Partition function of an Ising spin glass on a random cubic graph

Spins σ = ±1 on sites a to j have H = −ΣJσσ′ over 15 bonds.
J = 1: ag, ah, cj
J = −1: be, bf, dj, fg
J = 2: cd, ei, gj
J = −2: ac, bd, eh, fi, hi
Bound ln Z at kT = 3.

Bounds are rounded outwards (lower ones down, upper ones up), and the gaps between them come from the printed numbers.

As a trial state, keep only the tree ac, ah, bd, cd, eh, ei, fg, fi, gj. Correlations multiply along it, with t₁ = tanh(1/3) = 0.3215 and t₂ = tanh(2/3) = 0.5828, so the other bonds' J⟨σσ⟩ are: ag via heif, −t₁²t₂³; be via dcah, t₁t₂⁴; bf via dcahei, −t₁t₂⁶; cj via aheifg, t₁²t₂⁵; dj via caheifg, −t₁²t₂⁶; hi via e, 2t₂². Gibbs–Bogoliubov adds (2t₂² − t₁²t₂³ + t₁t₂⁴ + t₁²t₂⁵ − t₁t₂⁶ − t₁²t₂⁶)/T to 10 ln 2 + 7 ln cosh(2/3) + 2 ln cosh(1/3), so ln Z ≥ 8.721. Retuning the tree's correlations gives 8.837, with eh moving most, to −0.84.

If a random tree contains each bond with probability ρ, then H is the mean of tree models with couplings J/ρ, and convexity bounds ln Z from above. With the two trees
ag, ah, bd, bf, cd, eh, ei, fg, gj
ac, bd, be, cj, dj, eh, fi, gj, hi
equally likely, ln Z ≤ 10 ln 2 + (5/2) ln cosh(4/3) + (13/2) ln cosh(2/3) ≤ 10.049. Weighting all spanning trees by Π|J| makes ρ = |J| times the effective resistance: it runs from about 0.44 on cj to about 0.77 on bd. The unrounded values give 9.949.

Any n sites can hold Σρ ≤ n − 1, and within that limit the best ρ evens out |J|/ρ. Taking the densest part each time, and then contracting it, gives eh, ei, hi, with Σ|J| = 6 for two tree bonds; then the rest, with Σ|J| = 17 for seven tree bonds. So ln Z ≤ 10 ln 2 + 2 ln cosh(1) + 7 ln cosh(17/21) ≤ 9.879, whatever the signs.

Splitting Z by the relative signs of some spins merges them into one, which feels the sum of their fields. Each line bounds one branch's ln Z with its own best ρ, after any constant ΣJσσ′/T among the merged spins.
e = f: field −2b − g − 2h; 9 ln 2 + 7 ln cosh(17/21) + ln cosh(2/3) ≤ 8.5256
e = −f: field g − 2h + 4i; 9 ln 2 + 2 ln cosh(4/3) + 4 ln cosh(3/4) + 2 ln cosh(2/3) ≤ 9.1011
e = f = a: field −2b − 2c − h; 8 ln 2 + 3 ln cosh(8/9) + 3 ln cosh(2/3) + ln cosh(1/3) ≤ 7.278
e = f = −a: field −2b + 2c − 2g − 3h; 8 ln 2 + ln cosh(1) + 5 ln cosh(14/15) + ln cosh(2/3) ≤ 8.107
e = −f = a: field −2c + 2g − h + 4i; 8 ln 2 + ln cosh(4/3) + ln cosh(1) + 4 ln cosh(5/6) + ln cosh(2/3) ≤ 8.147
e = −f = −a: field 2c − 3h + 4i; 8 ln 2 + 2 ln cosh(3/2) + 5 ln cosh(2/3) ≤ 8.294
e = f = a = j: field −2b − c − d + 2g − h; 7 ln 2 + 3 ln cosh(8/9) + 2 ln cosh(2/3) + ln cosh(1/3) ≤ 6.378
e = f = a = −j: field −2b − 3c + d − 2g − h; 7 ln 2 + 3 ln cosh(10/9) + 2 ln cosh(2/3) + ln cosh(1/3) ≤ 6.885
e = f = −a = j: field −2b + 3c − d − 3h; 7 ln 2 + 3 ln cosh(10/9) + ln cosh(1) + ln cosh(2/3) ≤ 7.056
e = f = −a = −j: field −2b + c + d − 4g − 3h; 7 ln 2 + ln cosh(4/3) + ln cosh(1) + 3 ln cosh(8/9) + ln cosh(2/3) ≤ 7.257
e = −f = a = j: field −c − d + 4g − h + 4i; 7 ln 2 + 2 ln cosh(4/3) + ln cosh(1) + 3 ln cosh(2/3) ≤ 7.323
e = −f = a = −j: field −3c + d − h + 4i; 7 ln 2 + ln cosh(4/3) + 3 ln cosh(1) + ln cosh(2/3) ≤ 7.069
e = −f = −a = j: field 3c − d + 2g − 3h + 4i; 7 ln 2 + 2 ln cosh(3/2) + 2 ln cosh(1) + 2 ln cosh(2/3) ≤ 7.846
e = −f = −a = −j: field c + d − 2g − 3h + 4i; 7 ln 2 + 2 ln cosh(3/2) + 4 ln cosh(2/3) ≤ 7.393
The table sums Z over these branches and those of further splits, giving each its own retuned tree for the lower bound. The spins are picked greedily for the upper bound, in an untimed search. Gaps are relative to ln Z − 10 ln 2, which by enumeration is 2.099.
spins merged | ln Z ≥ | ln Z ≤ | gap | time
ef | 8.920 | 9.548 | 30% | 0.05 s
efa | 8.957 | 9.411 | 22% | 0.1 s
efaj | 8.985 | 9.307 | 15% | 0.2 s
efajd | 9.026 | 9.051 | 1.2% | 0.2 s
efajdh | 9.030 | 9.031 | 0.048% | 0.05 s

Of two rings of 3 bonds, cdj is frustrated; of two rings of 4 bonds, all are frustrated. Enumeration gives the levels −17 (×8), −15 (×2), −13 (×26), −11 (×24), … and ln Z = 9.030. Bethe's choice ρ = 1 gives 8.973, which the bounds already show to be too low. At other temperatures, without branching, ln Z is bounded as follows.
T | tree ≥ | exact | reweighted ≤
12 | 7.04 | 7.07 | 7.14
6 | 7.38 | 7.48 | 7.74
3/2 | 13.42 | 13.74 | 16.34
3/4 | 24.24 | 24.78 | 31.38